Temple and Schur bounds for Fe₄ as a square with coupled diagonals

All 4 sites are Fe³⁺ (s = 5/2). H = Σ J Sᵢ·Sⱼ over 6 bonds (model values, cm⁻¹):
J = 22 on 2–4
J = 18 on 1–3
J = 10 on 1–2, 1–4, 2–3
J = 8 on 3–4
Bound E(S), the lowest energy of total spin S, and find the ground state's spin.

Bounds are rounded outwards (lower ones down, upper ones up), and the squared elements w and the terms of Schur's sum are rounded up. Errors and differences come from the printed numbers.

With S(…) summing spins, H is H₀ = 18 S₁·S₃ + 22 S₂·S₄ + 10 S(1,3)·S(2,4) plus V = −2 S₃·S₄. If S(1,3) and S(2,4) have spins a and b, H₀ has Kambe's levels ε = 4 a(a+1) + 6 b(b+1) + 5 S(S+1) − 350. Also −2 S₃·S₄ ≥ −2×(5/2)×(5/2) = −12.5.

By Weyl, a sector's nth level is at least its nth ε − 12.5; ρ is this bound for n = 2. Its first Kambe state has ⟨H⟩ = η ≥ E, where each bond of V adds J × projection factors × the dot product of the groups it joins. V's squared elements w to other states follow from 6j symbols, and only nonzero ones are listed. Temple gives E ≥ η − Σw/(ρ − η) if η < ρ. The Schur complement gives E ≥ L if L < ρ and Σ w/(ε − 12.5 − L) ≤ η − L.

S = 0, 6 multiplets: (a, b) = (0, 0) at ε = −350, (1, 1) at −330, (2, 2) at −290, (3, 3) at −230, …
  η = −350 + 0 = −350, and ρ = −342.5.
  To (1, 1) at −330: w = 2²×1225/48 < 102.1
  Temple: E ≥ −350 − 102.1/7.5 ≥ −363.62, worse than Weyl's −362.5.
  Schur: L = −357.03 works, as 102.1/14.53 ≤ 7.027 ≤ 7.03.

S = 1, 15 multiplets: (a, b) = (1, 0) at ε = −332, (0, 1) at −328, (1, 1) at −320, (2, 1) at −304, …
  η = −332 + 0 = −332, and ρ = −340.5.
  To (0, 1) at −328: w = 2²×1225/144 < 34.03
  To (1, 1) at −320: w = 2²×35/24 < 5.834
  To (2, 1) at −304: w = 2²×140/9 < 62.23
  Temple fails, as η ≥ ρ.
  Schur: L = −344.13 works, as 34.03/3.63 + 5.834/11.63 + 62.23/27.63 ≤ 9.375 + 0.502 + 2.253 = 12.13 ≤ 12.13.

Diagonalization certifies −354.2188 ≤ E(0) ≤ −354.2187. Errors from that upper end, relative to η − E ≈ −350 + 354.2187 = 4.2187, with Schur and Ritz keeping the lowest Kambe states exactly:
  Weyl: ≥ −362.5 (196%)
  Temple: ≥ −363.62 (223%)
  1 state: ≥ −357.03 (67%), ≤ −350 (100%)
  2 states: ≥ −354.264 (1.1%), ≤ −354.07 (3.5%)
  3 states: ≥ −354.2189 (<0.01%), ≤ −354.2179 (0.019%)
Second-order perturbation theory, −350 − 102.1/20 ≈ −355.11, is too low by 21% of η − E.

For other spins Weyl gives E(2) ≥ −312.5 from (1, 1), E(3) ≥ −266.5 from (2, 1), E(4) ≥ −202.5 from (2, 2), and no less for the rest. So S = 0 is lowest, by between −344.13 + 354.2187 = 10.0887 and −332 + 354.2188 = 22.2188 cm⁻¹.